Certified correlations of the spin-½ XX chain with a field along z

Each site n ∈ ℤ has a spin Sₙ of length ½ (ħ = 1), and

H = Σₙ [−(SˣₙSˣₙ₊₁ + SʸₙSʸₙ₊₁) − 0.5 Sᶻₙ].

Bound the mean of O = SᶻₙSᶻₙ₊₂, averaged over n, in every ground state, and then other correlations.

Bounds are rounded outwards (lower ones down, upper ones up). Widths come from the printed bounds.

The spectrum of O runs from −0.25 to 0.25. A matrix-product state of bond dimension χ = 48 has energy at most U = −0.3589 per site. A ground state of H is a trial state for H + tΣₙO, so if that operator's energy is at least L(t), then t⟨O⟩ ≥ L(t) − U.

For t = 0.5, that operator is the sum of the translates of

K = −0.299 (Sˣ₁Sˣ₂ + Sʸ₁Sʸ₂) − 0.402 (Sˣ₂Sˣ₃ + Sʸ₂Sʸ₃) − 0.299 (Sˣ₃Sˣ₄ + Sʸ₃Sʸ₄) − 0.092 Sᶻ₁ − 0.158 Sᶻ₂ − 0.158 Sᶻ₃ − 0.092 Sᶻ₄ + 0.25 Sᶻ₁Sᶻ₃ + 0.25 Sᶻ₂Sᶻ₄.

The lowest sectors of K begin at −0.176 for total Sᶻ = −1, −0.389 for 0 and −0.390 for 1. So ⟨O⟩ ≥ (−0.390 + 0.3589)/0.5 ≥ −0.063.

For t = −0.5, take

K = −0.16 (Sˣ₁Sˣ₂ + Sʸ₁Sʸ₂) − 0.34 (Sˣ₂Sˣ₃ + Sʸ₂Sʸ₃) − 0.34 (Sˣ₃Sˣ₄ + Sʸ₃Sʸ₄) − 0.16 (Sˣ₄Sˣ₅ + Sʸ₄Sʸ₅) − 0.02 Sᶻ₁ − 0.14 Sᶻ₂ − 0.18 Sᶻ₃ − 0.14 Sᶻ₄ − 0.02 Sᶻ₅ − 0.18 Sᶻ₁Sᶻ₃ − 0.14 Sᶻ₂Sᶻ₄ − 0.18 Sᶻ₃Sᶻ₅.

The lowest sectors of K begin at −0.378 for total Sᶻ = ½, −0.3795 for 3/2 and −0.375 for 5/2. So ⟨O⟩ ≤ (−0.380 + 0.3589)/(−0.5) ≤ 0.043.

Averaged over translations, any state's density matrix on S₁…S₇ has equal marginals on its first and last six spins. Minimizing the energy over all such matrices, at round values of t picked with hindsight from the optimization below, gives:

t | L(t) | ⟨O⟩
−1 | −0.501 | ≤ 0.143
−0.5 | −0.376 | ≤ 0.035
−0.2 | −0.3682 | ≤ 0.047
0.2 | −0.3661 | ≥ −0.036
0.5 | −0.370 | ≥ −0.023
1 | −0.393 | ≥ −0.035

With t optimized for each side, and shown rounded, the interval closes as follows. Each row rests on separate certificates, which are not printed. Widths are fractions of the operator's spectral range.

cluster | L(0) | best t (lower, upper) | ⟨O⟩ | width | time
S₁S₂S₃ | −0.417 | 1.55, −0.596 | −0.122 to 0.068 | 38% | 0.04 s
S₁…S₄ | −0.379 | 0.60, −0.50 | −0.049 to 0.033 | 16% | 0.05 s
S₁…S₅ | −0.374 | 0.80, −0.50 | −0.041 to 0.033 | 15% | 0.07 s
S₁…S₆ | −0.373 | 0.70, −0.50 | −0.028 to 0.033 | 12% | 0.1 s
S₁…S₇ | −0.3663 | 0.48, −0.50 | −0.023 to 0.033 | 11% | 0.3 s

Without any U, S₁…S₇ allows −0.25 to 0.25; with U = −0.312 (χ = 1), −0.080 to 0.127; with U = −0.355 (χ = 2), −0.030 to 0.041.

The same method bounds other means. The last two columns, from the density matrix that gives L(0) and from the trial state, are uncertified.

operator | spectral range | proved on S₁…S₇ | width | at L(0) | trial state
SˣₙSˣₙ₊₁ + SʸₙSʸₙ₊₁ | 1 | 0.239 to 0.318 | 7.9% | 0.280 | 0.276
Sᶻₙ | 1 | 0.083 to 0.239 | 16% | 0.172 | 0.167
SᶻₙSᶻₙ₊₁ | 0.5 | −0.101 to 0.002 | 21% | −0.049 | −0.048
SᶻₙSᶻₙ₊₂ | 0.5 | −0.023 to 0.033 | 11% | 0.005 | 0.009
SˣₙSˣₙ₊₂ + SʸₙSʸₙ₊₂ | 1 | 0.167 to 0.247 | 8.0% | 0.211 | 0.198
SᶻₙSᶻₙ₊₃ | 0.5 | −0.013 to 0.065 | 16% | 0.029 | 0.028
SˣₙSˣₙ₊₃ + SʸₙSʸₙ₊₃ | 1 | 0.105 to 0.231 | 13% | 0.174 | 0.155
SᶻₙSᶻₙ₊₄ | 0.5 | −0.031 to 0.073 | 21% | 0.019 | 0.023
SˣₙSˣₙ₊₄ + SʸₙSʸₙ₊₄ | 1 | 0.095 to 0.236 | 14% | 0.174 | 0.137

The signs of ⟨SᶻₙSᶻₙ₊₁⟩, ⟨SᶻₙSᶻₙ₊₂⟩, ⟨SᶻₙSᶻₙ₊₃⟩ and ⟨SᶻₙSᶻₙ₊₄⟩ stay open.